The Neumann gap of a decomino

· A B C D
· E F G ·
H I J · ·

With ∂ψ/∂n = 0 on the boundary of these 10 unit squares, the continuum −∇² has λ₁ = 0. Bound λ₂. Refine the bounds with high-order elements.

Bounds are rounded outwards (lower ones down, upper ones up). Widths come from the printed bounds.

Let m be the mean of ψ on a square. Over adjacent pairs, Σ(m − m′)² ≤ ∫|∇ψ|², and the variance within the squares is at most ∫|∇ψ|²/π². Adding the variances between and within them gives 1/λ₂ ≤ 1/a + 1/π², where a is the gap of the squares' graph Laplacian.

Dropping AE, CG and IJ leaves a tree. Join every pair of squares by its path. By Cauchy–Schwarz, 10/a is at most the largest total length of the paths through one link.

link | smaller side | sizes | each side's summed distances to it | total length
BF | ABCD | 4, 6 | 4, 8 | 4×6 + 6×4 + 4×8 = 80
EF | EHI | 3, 7 | 3, 10 | 3×7 + 7×3 + 3×10 = 72
EI | HI | 2, 8 | 1, 17 | 2×8 + 8×1 + 2×17 = 58
BC | CD | 2, 8 | 1, 15 | 2×8 + 8×1 + 2×15 = 54
HI | H | 1, 9 | 0, 25 | 9 + 25 = 34
CD | D | 1, 9 | 0, 23 | 9 + 23 = 32
AB | A | 1, 9 | 0, 17 | 9 + 17 = 26
FG | G | 1, 9 | 0, 15 | 9 + 15 = 24
FJ | J | 1, 9 | 0, 15 | 9 + 15 = 24

So a ≥ 1/8 and λ₂ ≥ 0.123. The full Laplacian has the diagonal (2, 3, 3, 1, 3, 4, 2, 1, 3, 2). With 0.381 taken off it, the pivots are 1.62, 2.00, 2.12, 0.147, 1.62, 1.02, −7.26, 0.619, 0.592, 0.021. Only G's is negative, so a > 0.381 and λ₂ ≥ 0.366. From above, try a bilinear ψ with these corner values:

  ·  −2   2   9  18  21
  ·  −4  −1   7  15  22
−21 −14  −7   1   9   ·
−20 −17 −10  −7   ·   ·

Summed from A to J, ∫|∇ψ|² = (112 + 376 + 472 + 172 + 550 + 600 + 600 + 172 + 348 + 388)/6 = 1895/3, ∫ψ² = (112 + 838 + 5638 + 13078 + 1792 + 300 + 2604 + 11746 + 5358 + 1378)/36 = 10711/9 and ∫ψ = 0. Without its mean, ψ gives λ₂ ≤ 0.531. On triangles of diameter h, Crouzeix–Raviart elements with Liu's correction, and conforming linear ones, give these lower and upper bounds:

h | edges | lower | upper | width/upper | time
1 | 68 | 0.424 | 0.527 | 20% | 6 ms
1/2 | 256 | 0.448 | 0.486 | 7.8% | 10 ms
1/4 | 992 | 0.458 | 0.473 | 3.2% | 20 ms
1/8 | 3904 | 0.4623 | 0.4677 | 1.2% | 0.1 s (also bounding λ₃ to λ₆)

The finest mesh also proves λ₃ ≥ ρ = 1.01. For a normalized trial state u of energy Λ < ρ and a field σ with div σ = −Λu and σ·n = 0 on the walls, let η² = ∫|σ − ∇u|². Lehmann–Goerisch gives 1/λ₂ ≤ 1/Λ + ρη²/(Λ²(ρ − Λ)).

degree | triangles | η² | lower | upper Λ | width/upper | time
2 | 40 | 0.0092 | 0.454 | 0.4714 | 3.7% | 10 ms
3 | 112, graded | 0.00013 | 0.46475 | 0.46500 | 0.054% | 20 ms
4 | 184, graded | 3.6×10⁻⁶ | 0.4648985 | 0.4649052 | 0.0014% | 40 ms